Relaxation rate of a birth–death process with saturable gain

A count n = 0, 1, 2, … rises by one at rate b(n) = 16(n + 1)/(n + 2) (saturable gain) and falls by one at rate d(n) = 0.25n + 0.5n(n − 1) + 0.02n(n − 1)(n − 2) (decay + pairwise competition + three-body loss). Bound the generator's gap Δ, with no cut-off on n.

Bounds are rounded outwards (lower ones down, upper ones up), and the constant B in Hardy's inequality is rounded up. Percentages come from the printed bounds.

For any observable f, the differences f(n+1) − f(n) decay under a tridiagonal matrix whose row n is −d(n), a(n) = b(n) + d(n+1), −b(n+1). Constants drop out, so its lowest level is Δ. A positive trial vector with successive ratios v(n) gives Chen's Barta-type bound Δ ≥ inf κ(n), κ = a(n) − d(n)/v(n−1) − b(n+1)v(n).
With v = 1, κ = (6n⁴ + 124n³ + 531n² + 689n − 1450)/[100(n + 2)(n + 3)], and runs −29/12, −1/12, 1.57, 3.08, 4.59, 6.16, …. Its least value is at n = 0, and gives no bound.

From π(n+1)/π(n) = b(n)/d(n+1), the equilibrium π runs 0.00019, 0.0062, 0.044, 0.137, 0.234, 0.251, 0.182, 0.095, 0.037, 0.011, 0.0026, …, with median 5. Hardy's inequality gives Δ ≥ 1/(4B), where B is the largest product of a tail's probability and the resistance Σ1/(πb) between it and the median. From the unrounded π, the largest on each side are 0.187 × 0.891 for n ≤ 3 and 0.145 × 0.683 for n ≥ 7. So Δ ≥ 1/(4 × 0.167) ≥ 1.49.

To force κ ≥ x, take p(n) = b(n+1)v(n) from the pivots p(n) = a(n) − x − b(n)d(n)/p(n−1). Long values of b, d and a are shown to five digits, but used unrounded:
n | b | d | a | p at x = 4.9, rounded down | at 5, up
0 | 8 | 0 | 8.25 | 3.35 | 3.25
1 | 32/3 | 0.25 | 73/6 | 6.47 | 6.35
2 | 12 | 1.5 | 15.87 | 8.18 | 8.04
3 | 12.8 | 3.87 | 20.28 | 9.32 | 9.12
4 | 40/3 | 7.48 | 1547/60 | 10.1 | 9.85
5 | 96/7 | 12.45 | 2283/70 | 10.8 | 10.3
6 | 14 | 18.9 | 40.95 | 11.5 | 10.3
7 | 128/9 | 26.95 | 50.942 | 12.7 | 8.73
8 | 14.4 | 36.72 | 62.73 | 16.1 | −2.83
9 | 160/11 | 48.33 | 8409/110 | – | –
As p(8) ≥ b(9), continue with v = 1. Then κ(9 + j) − 4.9 ≥ (6j⁴ + 340j³ + 6305j² + 46605j + 112844)/[100(j + 11)(j + 12)] ≥ 0, so Δ ≥ 4.9. The pivot −2.83 shows that a finite block has a level at or below 5, so Δ ≤ 5.

The same two tests, with x optimized:
pivots kept | tail v | Δ ≥ | Δ ≤ | width over the best upper bound | seconds
2 | 1 | none | 7.66 | – | 0.1
4 | 1 | 2.57 | 6.87 | 87% | 0.1
6 | 1 | 4.32 | 5.73 | 28% | 0.1
7 | 1 | 4.72 | 5.32 | 12% | 0.1
9 | 1 | 4.935 | 4.988 | 1.1% | 0.1
11 | 1 | 4.94838 | 4.9503 | 0.039% | 0.1
13 | 1 | 4.94874 | 4.94878 | <0.001% | 0.1

So 4.94874 ≤ Δ ≤ 4.94878, a width of under 0.001% of the upper bound. Hardy reaches 30% of that bound. The test function n has ⟨b⟩/Var n ≈ 13.5/2.42, about 1.13 times that bound (uncertified).